The electric field gradient at O1 in phenyl isocyanate from density matrices under an energy cap

Phenyl isocyanate, C₇H₅NO, has the SMILES O=C=Nc1ccccc1, whose order numbers its heavy atoms. It is held planar, with these (y, z) in Å: O1 (−0.43, 4.27), C2 (−0.01, 3.17), N3 (0.56, 2.10), C4 (0.27, 0.73), C5 (−1.05, 0.25), C6 (−1.28, −1.12), C7 (−0.21, −2.03), C8 (1.10, −1.54), C9 (1.34, −0.17). Hydrogens lie on the outer bisectors, with C–H = 1.09 Å. Ĥ is the Coulomb Hamiltonian of 8 of its 10 valence π electrons (54 electrons in all are frozen) in 8 orbitals: π₂² π₃² π₄² π₅² of Hartree–Fock (RHF) in 6-31G, and the 4 virtual π combinations closest to the STO-3G space. Its rounded integrals define a finite-basis problem, not the continuum one. Energies are in mEh, with totals counted from E(RHF) = −397.129 Eh. The Fock levels are π₂ −543 (24% on C4), π₃ −461 (32% on N3), π₄ −356 (28% on C5), π₅ −327 (27% on C7), π₆ 178, π₇ 216 (28% on C6), π₈ 304 (35% on C2) and π₉ 449 (19% on C4). Percentages are uncertified weights of orbitals on atoms and, below, of vectors in excitations i → a of the RHF determinant (only the largest are listed).

ψ is the lowest of 1764 ¹A′ states (in Cs), and A is the electric field gradient at O1, Σq(3x² − r²)/r⁵ over all other charges q, about that nucleus (in a.u.). Operators are projected on these states. Enclose ⟨A⟩ in ψ by semidefinite programs over the 1108 elements of the one- and two-electron density matrices, given the electron number N, the spin S and an upper bound U on the energy. Bounds are rounded outwards. Widths are taken from the printed bounds; other table entries, intermediate steps and diagnostics use unrounded values.

The one-electron matrix of A has the rounded eigenvalues −2.626, 0.001 (×4), 0.002, 0.003, 0.01, and the nuclei and frozen electrons add 2.248. Filling the unrounded ones from either end with 4 pairs gives A₋ = −3.01 ≤ A ≤ A₊ = 2.29. Shell by shell, RHF gives 2.2478 (nuclei and frozen electrons) − 2×0.5238 (π₂) − 2×0.7542 (π₃) + 2×0.0009 (π₄) − 2×0.2429 (π₅) ≈ −0.792. Every state has ⟨O†O⟩ ≥ 0 for O ~ aa (D), a†a† (Q) and a†a (G), and ⟨O†O + OO†⟩ ≥ 0 for aaa (T1). For O ~ a†a that keep its spin and spatial symmetry, the eigenstate ψ also obeys 28 Brillouin equations ⟨[Ĥ, O]⟩ = 0 (B) and, being the lowest, stability, ⟨[O†, [Ĥ, O]]⟩ ≥ 0 (St). So ⟨A⟩ lies between the extremes of A over all density matrices that pass these tests and have ⟨Ĥ⟩ ≤ U; no gap is needed. With U = −85.52, from full CI, verified dual solutions give these intervals, whose widths are in units of 0.0202, the distance from RHF's −0.7921 to the uncertified true −0.8123:
conditions | largest block | seconds | energy ≥ | ⟨A⟩ | width
D and occupations ≤ 2 | 36 | 1.8 | −1815 | [−3.01, 2.29] | 260
DQ | 36 | 1.9 | −552 | [−2.75, 1.46] | 210
DQG | 64 | 3.6 | −100 | [−1.33, −0.25] | 53
DQG + B | 64 | 3.1 | −100 | [−0.88, −0.70] | 8.9
DQG + T1 | 168 | 10 | −89.0 | [−1.07, −0.54] | 26
DQG + T1 + B | 168 | 9.8 | −89.0 | [−0.838, −0.776] | 3.1

B removes 83% of the DQG width. It cannot raise the energy bound, since the relaxed set is closed under orbital rotations. T1 takes the distance from that bound to U from 14.48 to 3.48, for which a square-root law predicts a width of 1.08×√(3.48/14.48) ≈ 0.53; it is 0.53. Keeping occupations between 0 and 2, DQG + B gives [−0.93, −0.64] without D, [−0.91, −0.65] without Q and [−1.68, 0.78] without G.

On states of this N and S, with the squares O†O sorted by O's spin, the DQG certificates read, with rounded multipliers, A + 1.33 ⪰ 0.0177(U − Ĥ) + squares, whose mean in ψ includes 55% from singlet G, 22% from triplet G and 11% from singlet Q; and −0.25 − A ⪰ 0.0193(U − Ĥ) + squares, whose mean in ψ includes 44% from singlet G, 30% from triplet G and 10% from singlet Q. DQG's extreme one-electron density matrices (uncertified) differ most in:
element | of A | at the minimum | in ψ | at the maximum
π₃–π₆ | 0.566 | −0.100 | −0.010 | 0.109
π₃–π₈ | 0.697 | −0.104 | −0.005 | 0.090
π₅–π₆ | 0.32 | −0.098 | −0.014 | 0.076
π₂–π₈ | 0.583 | −0.081 | 0.003 | 0.085
The minimum has |⟨[Ĥ, O]⟩| = 150 for the rotation of π₃ into π₈, and a violated doublet T1 condition, led by a(π₄) a(π₄) a(π₇). The maximum has |⟨[Ĥ, O]⟩| = 140 for the rotation of π₃ into π₈, and a violated doublet T1 condition, led by a(π₄) a(π₄) a(π₇).

Looser caps give these intervals, beside the extremes over genuine states under the same cap:
cap U | all ¹A′ states (uncertified) | DQG | DQG + B | DQG + B + St
none | – | [−3.01, 2.29] | [−2.96, 2.26] | [−2.11, 1.20]
0 (RHF) | [−2.03, 0.55] | [−2.11, 0.68] | [−1.06, −0.39] | [−1.06, −0.39]
−78.9 (CISD) | [−1.17, −0.44] | [−1.43, −0.13] | [−0.90, −0.68] | [−0.90, −0.68]
−85.52 (full CI) | [−0.824, −0.800] | [−1.33, −0.25] | [−0.88, −0.70] | [−0.88, −0.70]

Under the RHF and CISD caps, DQG + B gives a narrower interval than perfect knowledge of which density matrices belong to states would. With no cap, B and St leave 62% of DQG's interval, and B alone 98%. Every interval contains the RHF value, −0.7921, so the direction of the correlation shift is not decided. ⟨A⟩ is negative, as DQG is the first to prove.